Delsarte–Yudin bounds for 22 particles on the sphere S³ with the attractive–repulsive power law r⁶ − 10r²

N = 22 classical particles lie on the unit sphere in ℝ⁴, and r is the chord between two. The energy E sums r⁶ − 10r² over all 231 pairs, and E₀ is its minimum. Particles may coincide.

Bounds are rounded outwards (lower ones down, upper ones up). Gaps and the slack on the trial come from the printed bounds.

Write r⁶ − 10r² as f(t), with t = x·y = 1 − r²/2. The zonal polynomials of S³ are P₁ = t, P₂ = (4t² − 1)/3, P₃ = 2t³ − t, P₄ = (16t⁴ − 12t² + 1)/5, P₅ = (16t⁵ − 16t³ + 3t)/3, … By the addition theorem, each structure factor S_k = 1 + (1/11) Σ_pairs P_k(t) is a sum of squares. For h = Σ c_k P_k,
E = 242 c₀ − 11 h(1) + Σ_pairs (f − h) + 11 Σ_(k≥1) c_k S_k,
so E₀ ≥ 242 c₀ − 11 h(1) if h ≤ f and c₁, c₂, … ≥ 0. Numerically f = −6.00 − 8.00 P₁ + 18.0 P₂ − 4.00 P₃. The negative P₁ term rules out h = f.

Linear programs find h, and interval arithmetic proves h ≤ f. The dual optimum (uncertified) gives a particle w partners at each contact point t, and its first negative S_k shows the least degree worth trying next.
degree | t (w) with w ≥ 0.01 | f(t) | lower bound | next S_k ≤ −0.002 (k ≤ 20) | seconds
1 | 0.087 (21) | −12.172 | −2812 | S₂ = −5.8 | 0.04
2 | 0.225 (17.4), 1 (3.6) | −11.776, 0 | −2251.4 | – | 0.03

The best of 300 descents puts the particles on 4 sites, to within r = 0.02: 2 sites holding 6 and 2 sites holding 5. Pairs of sites lie at t = 0.087 (×6). Its S_k start 7.0, 0.23, 4.1, 8.5, 6.9, 3.6. Its verified energy gives −2251.4 ≤ E₀ ≤ −2203.0. Random positions average −1386.0, so the correlation energy (the amount that the upper bound saves) is 817.0. Relative to the correlation energy, the gap is 75% at degree 1 and 5.9% at 2.

A short certificate is exactly
h = −9.304 + 9.3 P₂,
with h ≤ f proved on 11 subintervals. It has h(1) = −0.004 against f(1) = 0, so E₀ ≥ −2251.6. Its slack on the trial is 48.6. From unrounded values, S₂ supplies 48.0% of that. The table shares out the rest, assigning the trial's pairs to the nearest local minimum of f − h.
t | P₂ | f | h | pairs | share of slack
0.225 | −0.266 | −11.776 | −11.776 | 181 | 51.6%
1 | 1 | 0 | −0.004 | 50 | 0.4%

The same h gives E₀ ≥ −4.652N² + 0.002N for every N.
N | lower | trial's sites × occupancy | upper
20 | −1860.8 | 4×5 | −1825.7
21 | −2051.5 | 1×6 + 3×5 | −2008.3
22 | −2251.6 | 2×6 + 2×5 | −2203.0
23 | −2460.9 | 3×6 + 1×5 | −2409.9
24 | −2679.6 | 4×6 | −2629.0

Must particles come close? If all pairs have r ≥ r₀, h ≤ f is only needed there, and degree 20 gives E ≥ −2233.4 for r₀ = 0.3, E ≥ −2220.4 for r₀ = 0.4 and E ≥ −2197.9 for r₀ = 0.5. The last exceeds the upper bound, so every ground state has a pair with r < 0.5.